Forces and potentials from energy bounds for ¹Σ⁺ and ³Σ⁺ in LiH₂³⁺ (line, R = 2.5 bohr)

Two electrons move in the continuum around fixed nuclei: Li, H(1) and H(2) lie on a line in that order, with spacing R, where R = 2.5. In atomic units Ĥ = h₁ + h₂ + 1/r₁₂, with h = −∇²/2 − 3/r_Li − 1/r_H(1) − 1/r_H(2). Energies omit the nuclear repulsion, 1/2.5 + 3/2.5 + 3/5 = 2.2. The point group is C∞v, of whose rotations about the z axis only multiples of 45° are used to sort the states. In each of the sectors ¹Σ⁺ (totally symmetric) and ³Σ⁺, the levels are E₀ ≤ E₁ ≤ …, with each multiplet counted once. What does an enclosure of E₀ prove about the exact state?

Bounds are rounded outwards (lower ones and ρ down, upper ones up), and the factor 2λ + 2c − s is rounded up. Relative widths come from the printed numbers.

Certified lower bounds on the levels of h include −5.109 (1σ), −2.141 (2σ), −1.596 (3σ) and −1.577 (4σ). Their sums bound the levels of Ĥ, as the repulsion is positive. Bazley's projection, 1/r₁₂ ≥ (Q r₁₂ Q)⁻¹ with Q spanned by the pairs of 42 orbitals, restores part of it:

sector | some low configurations without repulsion | Bazley's E₀ ≥ | Bazley's E₁ ≥
¹Σ⁺ | (1σ)² −10.218, 1σ 2σ −7.250, 1σ 3σ −6.705 | −8.642 | −6.772
³Σ⁺ | 1σ 2σ −7.250, 1σ 3σ −6.705, 1σ 4σ −6.686 | −6.791 | −6.374

A normalized ψ of K correlated Gaussians has λ = ⟨Ĥ⟩ and r = (Ĥ − λ)ψ. Even with half its kinetic energy, h is certified to stay above −10.9. So with T the electrons' kinetic energy and any s > 0, Ĥ + c ≥ (T + s)/2 for c = 21.8 + s/2. Given ρ ≤ E₁ and μ ≥ ⟨r|(Ĥ + c)⁻¹|r⟩, the weighted Temple inequality bounds λ − E₀ by ε = μ(ρ + c)/(ρ − λ). Where Bazley's bound on E₀ is closer, ε is the distance to that. The part χ of ψ orthogonal to the exact state lies above ρ and has ⟨χ|Ĥ − E₀|χ⟩ ≤ ε, so ‖χ‖² ≤ b = ε/(ρ − λ) and ⟨χ|T|χ⟩ ≤ τ = 2ε + (2λ + 2c − s)b. By hydrogen's inequality ⟨χ|1/r|χ⟩ ≤ ‖χ‖‖∇χ‖, its 1/r₁₂ is at most √(bτ), and its Σ1/r over both electrons twice that. For an operator A ≥ 0, √⟨A⟩ obeys the triangle inequality, so the exact mean lies between the two values (√⟨ψ|A|ψ⟩ ± √⟨χ|A|χ⟩)², once the larger is divided by 1 − b. Each step is rounded outwards, with μ covering the rounding of λ, and each ± has one more unit in its last digit for the rounding of the root before it.

¹Σ⁺ has ρ = −6.772, s = 5 and c = 24.3. Some smaller bases give:

K | λ | μ | ε | b | τ | √(T in ψ) ± √τ | exact T
16 | −8.4837 | 0.00175 | 0.0180 | 0.0106 | 0.319 | 2.695 ± 0.566 | [4.5, 10.8]
32 | −8.48440 | 0.000165 | 0.00169 | 0.000987 | 0.0297 | 2.695 ± 0.174 | [6.3, 8.3]
64 | −8.484470 | 1.08×10⁻⁵ | 0.000111 | 6.49×10⁻⁵ | 0.00196 | 2.6953 ± 0.0444 | [7.02, 7.51]

At K = 128 (8.3 s), λ = −8.48447445 and μ = 8.23×10⁻⁷. Rounding up, ε = 0.00000843, b = 0.00000843/1.71247445 = 4.93×10⁻⁶, τ = 2·0.00000843 + 26.64·4.93×10⁻⁶ = 0.000149 and √(bτ) = 2.72×10⁻⁵.

A | mean in ψ | its root ± √(bound in χ) | exact mean | relative width
T | 7.26439 | 2.6953 ± 0.0124 | [7.19, 7.34] | 2.1%
1/r₁₂ | 1.564223 | 1.25069 ± 0.00523 | [1.551, 1.578] | 1.7%
Σ1/r_Li | 5.367782 | 2.31685 ± 0.00739 | [5.333, 5.403] | 1.3%
Σ1/r_H(1) | 0.807944 | 0.89886 ± 0.00739 | [0.794, 0.822] | 3.5%
Σ1/r_H(2) | 0.401800 | 0.63388 ± 0.00739 | [0.392, 0.412] | 5.0%

³Σ⁺ has ρ = −6.374, s = 5 and c = 24.3. Some smaller bases give:

K | λ | μ | ε | b | τ | √(T in ψ) ± √τ | exact T
32 | −6.778 | 0.00235 | 0.013 | 0.0322 | 0.994 | 2.282 ± 0.998 | [1.6, 11.2]
64 | −6.7798 | 0.000256 | 0.0112 | 0.0276 | 0.852 | 2.283 ± 0.925 | [1.8, 10.6]
128 | −6.779925 | 1.89×10⁻⁵ | 0.000835 | 0.00206 | 0.0636 | 2.283 ± 0.254 | [4.1, 6.5]

At K = 256 (30 s), λ = −6.779931 and μ = 2.60×10⁻⁶. Rounding up, ε = 0.000115, b = 0.000115/0.405931 = 0.000284, τ = 2·0.000115 + 30.05·0.000284 = 0.00877 and √(bτ) = 0.00158.

A | mean in ψ | its root ± √(bound in χ) | exact mean | relative width
T | 5.21017 | 2.2826 ± 0.0938 | [4.79, 5.65] | 17%
1/r₁₂ | 0.41640 | 0.6453 ± 0.0399 | [0.36, 0.47] | 26%
Σ1/r_Li | 3.43737 | 1.8540 ± 0.0564 | [3.23, 3.66] | 13%
Σ1/r_H(1) | 1.47599 | 1.2149 ± 0.0564 | [1.34, 1.62] | 19%
Σ1/r_H(2) | 0.61841 | 0.7864 ± 0.0564 | [0.53, 0.72] | 31%

The total energy E is E₀ ∈ [λ − ε, λ] plus the centres' own 2.2. The virial theorem gives the force on a uniform stretch, −R dE/dR = E + ⟨T⟩:

state | E | E + ⟨T⟩ | dE/dR | the frame tends to
¹Σ⁺ | [−6.2845, −6.2844] | [0.9055, 1.0556] | [−0.423, −0.362] | expand
³Σ⁺ | [−4.5801, −4.5799] | [0.2099, 1.0701] | [−0.43, −0.08] | expand

The exact means are ordered as follows.
T: ³Σ⁺ < ¹Σ⁺
1/r₁₂: ³Σ⁺ < ¹Σ⁺
Σ1/r_Li: ³Σ⁺ < ¹Σ⁺
Σ1/r_H(1): ¹Σ⁺ < ³Σ⁺
Σ1/r_H(2): ¹Σ⁺ < ³Σ⁺